Is there a complete gap above band 4 of a simple cubic lattice with space group Pa3̄?

An atom in the infinite continuum has H = −∇² + V with

V = 4 cos x cos y cos z + 2 (sin 2x cos y sin z + cyclic).

Lengths are in units of a/2π and energies of (2πħ/a)²/2m, for a cube of side a. Reciprocal vectors G = (h, j, l) have integer entries, and |G|² = h² + j² + l². Bound Δ = min E₅(k) − max E₄(k), over the whole Brillouin zone of the primitive cell. “+ cyclic” adds the two images, under x → y → z → x, of all the terms before it in its sum.

Bounds are rounded outwards (lower ones down, upper ones up), and squared distances are rounded up. Percentages and bounds on Δ come from the printed numbers, unless marked “before rounding” or “by slope”.

Term by term V ≥ −(4×1 + 2×3) = −10, and subdividing the cell proves V ≥ v = −4.01.

Symmetry and time reversal leave 1/24 of the zone, a polyhedron with corners Γ = (0, 0, 0), X = (1/2, 0, 0), M = (1/2, 1/2, 0), M′ = (1/2, 0, 1/2) and R = (1/2, 1/2, 1/2), where |k|² ≤ 3/4. Plane waves up to a cutoff give upper bounds. On the rest H(k) ≥ d(G) = (|G| − |k|max)² − 4.01. If every d exceeds 0.7, subtracting Σ V|G⟩⟨G|V/(d − 0.7) over them (Schur) gives a lower matrix, whose levels below 0.7 are lower bounds at every k. Where a coarse search puts the edges, the two matrices give:

G² up to | waves | least d | E₄ at X | E₅ at R
3 | 27 | (√4 − 0.866)² − 4.01 ≈ −2.7 | ≤ −0.008, no lower bound | ≤ 0.935, no lower bound
6 | 81 | (√8 − 0.866)² − 4.01 ≈ −0.2 | ≤ −0.379, no lower bound | ≤ 0.583, no lower bound
10 | 147 | (√11 − 0.866)² − 4.01 ≈ 2.0 | [−0.704, −0.476] | [0.175, 0.489]
16 | 257 | (√17 − 0.866)² − 4.01 ≈ 6.6 | [−0.532, −0.514] | [0.435, 0.455]
22 | 461 | (√24 − 0.866)² − 4.01 ≈ 12.3 | [−0.5223, −0.5207] | [0.4456, 0.4473]

With 461 waves, the symmetry points and corners show that Δ ≤ 0.448 + 0.523 = 0.971:

k | levels for V = 0 | lower bands, roughly | E₄ | E₅
Γ | 0, 1 (×6) | −0.90, −0.52, −0.52 | [−0.526, −0.524] | [0.459, 0.461]
X | 1/4 (×2), 5/4 (×8) | −0.75, −0.75, −0.52 | [−0.523, −0.520] | [0.624, 0.626]
M | 1/2 (×4), 3/2 (×8) | −0.64, −0.64, −0.64 | [−0.643, −0.641] | [0.626, 0.629]
R | 3/4 (×8) | −0.63, −0.63, −0.63 | [−0.631, −0.627] | [0.445, 0.448]

In between, use that H(k) − |k|² is affine in k. Cut the domain into eight cells and freeze the four lowest states of each centre. Their top Ritz value is at least E₄ and convex in k, so the corners prove E₄ ≤ −0.383:

corners (worst 6 cells) | top Ritz value there
(1/4, 0, 1/4), X, M′, (1/4, 1/4, 1/4) | −0.509, −0.383, −0.510, −0.497
(1/4, 1/4, 0), X, M, (1/4, 1/4, 1/4) | −0.509, −0.383, −0.510, −0.497
Γ, X, (1/4, 0, 1/4), (1/4, 1/4, 1/4) | −0.396, −0.415, −0.505, −0.508
Γ, X, (1/4, 1/4, 0), (1/4, 1/4, 1/4) | −0.396, −0.415, −0.505, −0.508
(1/4, 1/4, 1/4), X, M′, (1/2, 1/4, 1/4) | −0.506, −0.398, −0.513, −0.550
(1/4, 1/4, 1/4), X, M, (1/2, 1/4, 1/4) | −0.506, −0.399, −0.513, −0.550

For E₅, cut the domain afresh, and in each cell add to the lower matrix a large multiple of the projector on the centre's four lowest states. That has rank four, so the least eigenvalue μ is still at most E₅. For any point c, μ − |k − c|² is concave in k, so its least value at the corners bounds the whole cell. With rounded entries this gives E₅ ≥ 0.341:

corners (worst 6 cells) | μ there | c | squared distance to c | least difference
(1/4, 1/4, 1/4), (1/2, 1/4, 1/4), M, R | 0.486, 0.495, 0.556, 0.345 | (0.47, 0.47, 0.46) | 0.141, 0.094, 0.214, 0.004 | 0.341
(1/4, 1/4, 1/4), (1/2, 1/4, 1/4), M′, R | 0.487, 0.495, 0.555, 0.345 | (0.47, 0.46, 0.47) | 0.141, 0.094, 0.214, 0.004 | 0.341
Γ, X, (1/4, 0, 1/4), (1/4, 1/4, 1/4) | 0.357, 0.587, 0.522, 0.487 | (0.04, 0.04, 0.04) | 0.005, 0.215, 0.090, 0.133 | 0.352
Γ, X, (1/4, 1/4, 0), (1/4, 1/4, 1/4) | 0.357, 0.581, 0.514, 0.489 | (0.04, 0.04, 0.04) | 0.005, 0.215, 0.090, 0.133 | 0.352
(1/4, 0, 1/4), X, M′, (1/4, 1/4, 1/4) | 0.519, 0.539, 0.533, 0.460 | (0.36, 0.14, 0.26) | 0.032, 0.107, 0.097, 0.025 | 0.432
(1/4, 1/4, 0), X, M, (1/4, 1/4, 1/4) | 0.523, 0.532, 0.533, 0.462 | (0.37, 0.25, 0.13) | 0.032, 0.097, 0.097, 0.029 | 0.433

Conversely, E₄ ≥ −0.5223 at X and E₅ ≤ 0.4473 at R, so Δ ≤ 0.9696. The slack is the distance to that, as a share of its size. Now bisect the worst cell repeatedly, each half keeping its parent's bound if that is better. Here the corner values and distances aren't rounded. For comparison, the last column uses only that √(E + 4.01) has slope at most 1 in k, with at least as many cells.

cells | max E₄ ≤ | min E₅ ≥ | Δ ≥ | slack | time | Δ ≥, by slope
2 + 2 | −0.254 | 0.074 | 0.328 | 66% | 0.5 s | −2.647
8 + 8 | −0.383 | 0.342 | 0.725 | 25% | 2.4 s | −1.261
40 + 40 | −0.484 | 0.442 | 0.926 | 4.5% | 12 s | −0.434
200 + 200 | −0.5144 | 0.4456 | 0.9600 | 0.99% | 61 s | 0.164
800 + 200 | −0.5206 | 0.4456 | 0.9662 | 0.35% | 92 s | 0.518

So 0.9662 ≤ Δ ≤ 0.9696, and the gap is complete. Before rounding, the cutoff's uncertainty in the two levels behind the upper bound makes up nearly all of this interval. The cells that could still hold the edges are too spread out to locate them.

The same proof at other depths gives:

V scaled by | max E₄ | min E₅ | Δ
0.25 | [0.936, 0.938] | [0.819, 0.820] | [−0.119, −0.116]
0.5 | [0.519, 0.524] | [0.785, 0.788] | [0.261, 0.269]
0.75 | [0.027, 0.033] | [0.659, 0.661] | [0.626, 0.634]
1 | [−0.5223, −0.5206] | [0.4456, 0.4473] | [0.9662, 0.9696]

The gap opens between 0.25 and 0.5 times this depth.